Nine neutrons in the 0i13/2 shell with a delta force: bounds on the lowest I = 5/2 level

Nine neutrons occupy one j = 13/2 orbit, a finite basis of 14 states, as in the simplest model of ¹⁹¹Pb on a ¹⁸²Pb core. In MeV,
H = −2 n₀ − 0.49 n₂ − 0.27 n₄ − 0.17 n₆ − 0.12 n₈ − 0.08 n₁₀ − 0.05 n₁₂,
where n_J counts the pairs of angular momentum J = 0, 2, …, 12. The pair energies are those of an attractive contact force, scaled and rounded. Bound E, the lowest of the five levels with total spin I = 5/2.

Bounds are rounded outwards (lower ones down, upper ones up), and the certificate's collected terms down. Gaps and percentages come from the printed numbers.

⟨H⟩ depends only on the mean n_J ≥ 0, so minimizing it under any conditions that every state obeys bounds E from below. There are 9·8/2 = 36 pairs, so E ≥ 36·(−2) = −72. Written as a sum over pairs, I² fixes X = 6 n₂ + 20 n₄ + 42 n₆ + 72 n₈ + 110 n₁₀ + 156 n₁₂ at I(I + 1) + 9·7·j(j + 1) = 35/4 + 12285/4 = 3080. These sum rules give −33.50, at n₀ = 634/39 and n₁₂ = 770/39.

The square of the rank-k multipole operator (k = 2, …, 13) can't be negative. Recoupled into pairs, it is G_k = 9 + 2 Σ R_k(J) n_J ≥ 0, with R_k(J) = −14{13/2 13/2 J; 13/2 13/2 k} (a 6j symbol). The five holes form pairs too. In a channel of w = 2J + 1 states, reordering the operators counts h_J = n_J + w(1 − 2·9/14) ≥ 0 of them, so n₀ ≥ 2/7, n₂ ≥ 10/7, n₄ ≥ 18/7, n₆ ≥ 26/7, n₈ ≥ 34/7, n₁₀ ≥ 6 and n₁₂ ≥ 50/7. With v particles unpaired (the seniority), the quasi-spin Casimir gives n₀ = (9 − v)(7 − v)/28. The levels divide into 1 with v = 3 and 4 with v = 5, so n₀ ≤ 6/7.

Of these 20 inequalities the minimum violates twelve. Each step imposes the violated one that raises the bound most. Only the closest runners-up are named, and bounds come from the unrounded minima.
1. Imposing n₀ ≤ 6/7 gives E ≥ −10.52, at n₀ = 6/7, n₂ ≈ 16.02 and n₁₂ ≈ 19.13. In its place, G₁₃ (which was −24) would give −11.95, G₃ (which was −38) would give −15.89 and G₇ (which was −28) would give −18.72.
2. G₁₃ ≈ 9 − 2 n₀ − 1.3 n₂ − 0.4673 n₄ − 0.0885 n₆ − 0.008 n₈ − 0.0003 n₁₀ − 3×10⁻⁶ n₁₂ is −13.5 there. Imposing G₁₃ ≥ 0 gives E ≥ −7.30, at n₀ = 6/7, n₂ ≈ 4.58, n₆ ≈ 15.05 and n₁₂ ≈ 15.52. In its place, G₃ (which was −27) would give −7.75, G₅ (which was −15) would give −9.36 and n₈ ≥ 34/7 would give −9.67.
3. G₅ = 9 − (184756 n₀ + 39083 n₂ − 81415 n₄ − 2886 n₆ + 64614 n₈ − 60159 n₁₀ + 73931 n₁₂)/92378 is −6.60 there. Imposing G₅ ≥ 0 gives E ≥ −7.24, at n₀ = 6/7, n₂ ≈ 4.76, n₆ ≈ 12.38, n₁₀ ≈ 6.03 and n₁₂ ≈ 11.98. In its place, n₁₀ ≥ 6 would give −7.24.
4. Imposing n₈ ≥ 34/7 gives E ≥ −7.19, at n₀ = 6/7, n₂ ≈ 5.067, n₆ ≈ 7.415, n₈ = 34/7, n₁₀ ≈ 8.455 and n₁₂ ≈ 9.349. In its place, G₄ (which was −2.5) would give −7.22.
5. G₃ = 9 − (48620 n₀ + 31603 n₂ + 2105 n₄ − 19994 n₆ − 16654 n₈ + 10725 n₁₀ + 17303 n₁₂)/24310 is −0.26 there. Imposing G₃ ≥ 0 gives E ≥ −7.16, at n₀ = 6/7, n₂ ≈ 4.975, n₆ ≈ 7.560, n₈ = 34/7, n₁₀ ≈ 8.396 and n₁₂ ≈ 9.355. In its place, n₄ ≥ 18/7 would give −7.19.
6. Imposing n₄ ≥ 18/7 gives E ≥ −7.15, at n₀ = 6/7, n₂ ≈ 4.08, n₄ = 18/7, n₆ ≈ 6.55, n₈ = 34/7, n₁₀ ≈ 6.23 and n₁₂ ≈ 10.86. In its place, G₈ (which was −0.21) would give −7.16.
Now all 20 hold, and G₁₃ is no longer tight. For a certificate, subtract the conditions with rounded multipliers, collect terms, and give all 36 pairs the lowest coefficient:
H ≥ H − 1.3541 (6/7 − n₀) − 0.04632 G₅ − 0.016701 h₈ − 0.095475 G₃ − 0.0062749 h₄ − 0.0026754 (X − 3080)
≥ 5.9006 − 0.3624 n₀ − 0.3624 n₂ − 0.3624 n₄ − 0.3624 n₆ − 0.3624 n₈ − 0.3624 n₁₀ − 0.3624 n₁₂
≥ 5.9006 − 36·0.3624 ≥ −7.15.
Leaving out one group at a time, the linear program falls to −8.99 without seniority, to −7.78 without the odd-rank G_k and to −7.18 without the hole pairs, and can spare the even-rank G_k.

Trial states in this sector bound E from above. One of greatest G₂, with n_J ≈ 0.33, 2.63, 4.89, 4.58, 7.00, 6.86, 9.72, gives E ≤ −5.91. The best I = 5/2 vector in 98 determinants (60 ms), with n_J ≈ 0.86, 1.86, 3.89, 5.09, 7.82, 7.73, 8.74, gives E ≤ −6.53. (The state of seniority 3 does as well, to two decimals.) The best vector's excess of 0.62 MeV over −7.15 comes from the certificate's terms (multiplier times value in the unrounded state), led by 0.095475·4.45 for G₃ (69%), 0.04632·2.66 for G₅ (20%) and 0.016701·2.97 for h₈ (8%). The other 3% is rounding and smaller terms.

For O of the form a†a†a† (T1) or a†a†a (T2), the three-body terms of O†O + OO† ≥ 0 cancel, which leaves 34 matrix conditions on the n_J, of size ≤ 7. Step 6 violates 15, above all T2 at rank 7/2. That one implies −124 n₀ − 50 n₂ + 130 n₄ + 29 n₆ − 43 n₈ + 101 n₁₀ − 76 n₁₂ ≥ 0, where step 6 has −191, and this cut alone gives −7.08. With all 34, a minimum (uncertified) has n_J ≈ 0.86, 3.36, 3.53, 5.25, 5.91, 7.04, 10.06.
conditions | E ≥ | gap | time
sum rules | −33.50 | 2780% | <1 ms
linear program | −7.15 | 64% | 2 ms
+ T1 | −7.15 | 64% | 30 ms
+ T2 | −6.99 | 47% | 60 ms
Gaps to the upper bound are shares of the 0.97 MeV of binding below −5.56, the mean energy of all states. So −6.99 ≤ E ≤ −6.53 MeV, with the lower bound from the T2 row, whose own certificate isn't printed.

Nearby spins have these numbers of levels, two lower bounds and upper bound.
I | levels | linear program | + T1, T2 | E ≤
1/2 | 1 | −6.38 | −6.17 | −5.77
3/2 | 3 | −7.16 | −7.00 | −6.49
5/2 | 5 | −7.15 | −6.99 | −6.53
7/2 | 5 | −7.13 | −6.97 | −6.58
9/2 | 7 | −7.11 | −6.95 | −6.73
11/2 | 7 | −7.08 | −6.92 | −6.86
13/2 | 8 | −8.20 | −8.13 | −8.02
15/2 | 8 | −7.00 | −6.86 | −6.67
The ground state lies at or below −8.02. Run on all 22 possible spins, listed or not, the linear program proves that it has I = 13/2, the least bound among the rest being −7.16 at I = 3/2.